Bounds on the charge gap of the trivinylmethyl radical in the Pariser–Parr–Pople model

The molecule is C₇H₉, with the SMILES [CH2]C=C(C=C)C=C. Its seven carbons, numbered in that order, have one π orbital each, and the six bonds are 1–2–3–4–5, 6–7 and 3–6. The Hamiltonian is H = −t Σ hᵢⱼ + U Σ nᵢ↑nᵢ↓ + Σ Vᵢⱼ(nᵢ − 1)(nⱼ − 1), where hᵢⱼ = Σσ (c†ᵢσ cⱼσ + h.c.) hops along a bond. Here t = 2.4 eV and U = 11.26 eV. The geometry is idealized as flat, with bonds of 1.4 Å and 120° angles; 1–2–3–4, 6–3–4–5 and 2–3–6–7 are trans. The last sum has each pair of atoms once. At r Å apart, Vᵢⱼ is Ohno's form U/√(1 + (Ur/14.4)²) rounded to 0.01 eV, which at the shortest distances gives 7.59 eV at 1.40 Å, 5.25 eV at 2.425 Å and 4.68 eV at 2.80 Å.

E(N) is the lowest energy of this finite lattice model with N π electrons and any spin. We bound Δ = E(8) + E(6) − 2E(7), the model's ionization energy less its electron affinity.

Bounds are rounded outwards (lower ones down, upper ones up, after a tiny safety margin that can shift even round values). Differences and percentages come from the printed numbers.

The Hückel levels are ±4.800, ±2.400 (twice) and 0 eV, so seven free electrons leave an open shell, with one in the orbital at 0 eV. Atom by atom, the frontier orbital is (0.50, 0, −0.50, 0, 0.50, 0, 0.50) at 0 eV. The interaction alone is least for occupations such as 1111110, 1111111 and 2111111, with 6, 7 and 8 electrons. The graph is bipartite, so particle–hole symmetry gives E(8) = E(6) + 11.26 eV.

energy | N = 6 | N = 7 | N = 8 | second difference
free electrons | −19.200 | −19.200 | −19.200 | 0.000
least interaction energy | 0 | 0 | 11.26 | 11.26
best determinant found (upper bounds) | −14.912 | −12.580 | −3.652 | 6.596
Lanczos vector (upper bounds) | −15.759 | −13.468 | −4.499 | 6.678

The Lanczos vectors have spins 0, 1/2 and 0. To prove Δ > 0, lower bounds on E(6) and E(8) must add up to more than 2×(−13.468) = −26.936 eV. For each N we minimize ⟨H⟩ over moments for which ⟨A†B⟩ is a positive semidefinite matrix and ⟨A†(Σnᵢ − N)⟩ = 0, averaging over the three permutations of the atoms that preserve H, and verify the dual solution in interval arithmetic. For N = 7 every multiplet has a member with total Sᶻ = ½, so that is fixed too. Rung 0 draws A and B from 1, cᵢσ, nᵢ, nᵢ↑nᵢ↓, cᵢ↑cᵢ↓ and the spins Sᵢ, and each later rung adds a family, all together with adjoints, spin-rotated images and i ↔ j.

rung | added | most moments | seconds | E(6) ≥ | E(7) ≥ | E(8) ≥ | Δ ≥ | Δ ≤
0 | – | 62 | 0.2 | −20.258 | −19.201 | −8.998 | −2.320 | 18.144
1 | nᵢ↓cᵢ↑ on the 7 atoms | 83 | 0.2 | −17.975 | −15.389 | −6.715 | 2.246 | 10.520
2 | c†c and cc on all 21 pairs (the D, Q and G conditions) | 363 | 2.5 | −15.905 | −13.546 | −4.645 | 6.386 | 6.834
3 | Sᶻᵢcⱼ↑ + S⁻ᵢcⱼ↓ on the 6 bonds | 401 | 2.5 | −15.895 | −13.542 | −4.635 | 6.406 | 6.826
4 | nᵢcⱼ↑ on the 6 bonds | 467 | 3.6 | −15.858 | −13.526 | −4.598 | 6.480 | 6.794
5 | c†ⱼ↓cᵢ↑cᵢ↓ on the 6 bonds | 557 | 4.3 | −15.830 | −13.518 | −4.570 | 6.536 | 6.778
6 | Sᶻᵢcₖ↑ + S⁻ᵢcₖ↓ on the 6 pairs i, k two bonds apart | 675 | 5.8 | −15.819 | −13.515 | −4.559 | 6.558 | 6.772
7 | the spin-½ parts of c†cc, one factor per atom, on the 6 connected triples | 1034 | 21 | −15.788 | −13.488 | −4.528 | 6.620 | 6.718

Rung 1 is the first to prove Δ > 0. By the last, seven electrons are favoured over both 6 and 8 for every chemical potential between −13.468 + 15.788 = 2.320 and −4.528 + 13.468 = 8.940 eV. Rung 7 shows that the determinants' 6.596 eV is too low. The last brackets on the three energies are 0.029, 0.020 and 0.029 eV wide, which makes that on Δ 0.098 eV wide, or 1.5% of the trial states' |Δ|.

Rung 7 gives these bounds when it is told less about the sector.

rung 7 with | E(6) ≥ | E(7) ≥ | E(8) ≥ | Δ ≥ | Δ ≤
no condition on Sᶻ | −15.788 | −13.521 | −4.528 | 6.620 | 6.784
only ⟨Σnᵢ⟩ = N | −15.791 | −13.522 | −4.531 | 6.614 | 6.786

These are some of the last rung's uncertified moments, with the symmetry-averaged trial states' in brackets.

moment | N = 6 | N = 7 | N = 8
⟨n₁⟩ | 0.715 (0.715) | 1.000 (1.000) | 1.285 (1.285)
⟨n₂⟩ | 1.047 (1.050) | 1.000 (1.000) | 0.953 (0.951)
⟨n₃⟩ | 0.713 (0.708) | 1.000 (1.000) | 1.287 (1.292)
Σ⟨nᵢ↑nᵢ↓⟩ | 0.981 (0.989) | 1.160 (1.163) | 1.981 (1.989)

For the plain Hubbard model on the same graph, in units of t, rung 7 gives:

model | E(6) | E(7) | E(8) | Δ ≥ | trial Δ | Δ ≤
Hubbard, U = 1t | [−6.833, −6.832] | [−6.466, −6.464] | [−5.833, −5.832] | 0.262 | 0.264 | 0.268
Hubbard, U = 2t | [−5.930, −5.928] | [−5.239, −5.235] | [−3.930, −3.928] | 0.610 | 0.614 | 0.622
Hubbard, U = 4t | [−4.730, −4.722] | [−3.587, −3.572] | [−0.730, −0.722] | 1.684 | 1.700 | 1.730